Enclosing the natural occupation numbers of anisole

Anisole, C₇H₈O, has the SMILES COc1ccccc1, whose order numbers its heavy atoms. Its heavy atoms are held planar, with these (x, y, z) in Å and their images under x → −x: C1 (0, 0.23, 2.69), O2 (0, −0.78, 1.70), C3 (0, −0.40, 0.39), C4 (0, 0.92, −0.06), C5 (0, 1.19, −1.43), C6 (0, 0.15, −2.36), C7 (0, −1.17, −1.91), C8 (0, −1.45, −0.55), H on C1 (0.89, 0.87, 2.62), H on C1 (0, −0.28, 3.65). The other hydrogens lie on the outer bisectors, with C–H = 1.09 Å. π means odd in x. Ĥ is the Coulomb Hamiltonian of 8 of its 10 valence π electrons (50 electrons in all are frozen) in 8 orbitals: π₂² π₃² π₄² π₅² of Hartree–Fock (RHF) in 6-31G, and the 4 virtual π combinations closest to the STO-3G space. Its rounded integrals define a finite-basis problem, not the continuum one. Energies are in mEh, with totals counted from E(RHF) = −344.447 Eh. The Fock levels are π₂ −525 (19% on C3), π₃ −463 (32% on O2), π₄ −340, π₅ −309 (29% on C6), π₆ 232 (32% on C5), π₇ 238 (33% on C3), π₈ 459 (17% each on C6 and C7) and π₉ 643 (51% on H). Percentages are uncertified weights of orbitals on atoms (all H together) and, below, of vectors in excitations i → a of the RHF determinant (only the largest are listed).

ψ is the lowest of 1764 ¹A′ states (in Cs), and n₁ ≥ … ≥ n₈ are the eigenvalues of its spin-summed one-electron density matrix. Given sharp floors L under its energy and β under the next level, bound them from the energies E and occupations of trial states φ: the normalized Møller–Plesset wavefunctions through a given order. Bounds are rounded outwards. Widths are taken from the printed bounds; other table entries, intermediate steps and diagnostics use unrounded values.

As an exception, sums of occupations come from their rounded bounds. The margin (±) from Weyl's inequality is rounded up.

The second ¹A′ level (36% π₅ → π₆), rounded down, is β = 164. A verified Cholesky factorization of Ĥ − β plus a rank-one term proves that only ψ lies below it (this step needs the whole matrix, and is not timed below). A converged Temple bound gives L ≈ −71.174. By Eckart, the angle between φ and ψ has sin²θ ≤ (E − L)/(β − L). Half of any orbital's occupation is a probability, sin²α, and no measurement separates two states by more than their angle, so α moves by at most θ. By min–max this holds for each n_k.

Order 2 lies 4.8798 above L, so θ ≤ arcsin √(4.8798/235.174) ≈ 0.1446. Its n₅ = 0.0490 has α = 0.1571, so ψ's lies between 2 sin²(0.1571 − θ) and 2 sin²(0.1571 + θ), in [0.0003, 0.1766]. Its n₄ = 1.9522 has α = 1.4156, so ψ's lies between 2 sin²(1.4156 − θ) and 2 sin²(1.4156 + θ), in [1.825, 2]. Weyl's inequality with the trace distance gives only n₅ = 0.0490 ± 0.289, which does not even prove it positive. The last column divides by the uncertified true n₅ = 0.0839.
φ | dimension | ms to find φ | E − L | θ ≤ | true θ (uncertified) | n₄ of φ | of ψ | n₅ of φ | of ψ | width/n₅
RHF | 1 | <0.1 | 71.2 | 0.583 | 0.32 | 2 | [1.394, 2] | 0 | [0, 0.606] | 7.2
order 1 | 153 | 2 | 15.7 | 0.262 | 0.16 | 1.9736 | [1.729, 2] | 0.0269 | [0, 0.273] | 3.3
order 2 | 1195 | 4 | 4.88 | 0.145 | 0.091 | 1.9522 | [1.825, 2] | 0.0490 | [0.0003, 0.1766] | 2.1
order 3 | 1747 | 6 | 1.52 | 0.0807 | 0.050 | 1.9377 | [1.869, 1.982] | 0.0636 | [0.019, 0.133] | 1.4
order 4 | 1764 | 8 | 0.452 | 0.0439 | 0.027 | 1.9284 | [1.892, 1.958] | 0.0728 | [0.043, 0.110] | 0.80
order 6 | 1764 | 12 | 0.0316 | 0.0116 | 0.0065 | 1.9198 | [1.910, 1.929] | 0.0813 | [0.072, 0.091] | 0.23
order 8 | 1764 | 16 | 0.00146 | 0.00250 | 0.0012 | 1.9175 | [1.9154, 1.9195] | 0.0836 | [0.0816, 0.0856] | 0.048

With order 8's θ ≤ 0.00250:
occupation | φ's natural orbital | in φ | α | in ψ
n₁ | 50% π₂ | 1.9963 | 1.5280 | [1.99589, 1.99675]
n₂ | 50% π₂ | 1.9658 | 1.4396 | [1.9644, 1.9671]
n₃ | 62% π₄ | 1.9224 | 1.3726 | [1.9205, 1.9244]
n₄ | 59% π₅ | 1.9175 | 1.3663 | [1.9154, 1.9195]
n₅ | 95% π₆ | 0.0836 | 0.2059 | [0.0816, 0.0856]
n₆ | 95% π₇ | 0.0786 | 0.1995 | [0.0766, 0.0806]
n₇ | 99% π₈ | 0.0326 | 0.1279 | [0.0313, 0.0339]
n₈ | 100% π₉ | 0.0033 | 0.0405 | [0.00288, 0.00369]

The weak occupations, from n₅ on, add up to [0.192, 0.204], while 8 less the others gives [0.192, 0.204]. Between 0.02 and 1.98, a common rule for choosing active orbitals, lie n₂ to n₇, and provably no others. Lowering L by 0.1 would widen n₅ to [0.067, 0.102], by 1 to [0.039, 0.144] and by 10 to [0, 0.317].

Varying O2–C3 (moving its two sides rigidly), with new orbitals, order 8 gives:
O2–C3 | E − L | β − L | θ ≤ | n₄ of φ | of ψ | n₅ of φ | of ψ
1.20 Å | 0.00154 | 238 | 0.00255 | 1.9207 (π₄) | [1.9186, 1.9227] | 0.0814 (π₆) | [0.0793, 0.0834]
1.36 Å | 0.00146 | 235 | 0.00250 | 1.9175 (π₅) | [1.9154, 1.9195] | 0.0836 (π₆) | [0.0816, 0.0856]
1.50 Å | 0.00148 | 234 | 0.00252 | 1.9156 (π₅) | [1.9135, 1.9177] | 0.0850 (π₆) | [0.0830, 0.0871]
1.60 Å | 0.00152 | 234 | 0.00255 | 1.9145 (π₅) | [1.9124, 1.9166] | 0.0861 (π₆) | [0.0840, 0.0882]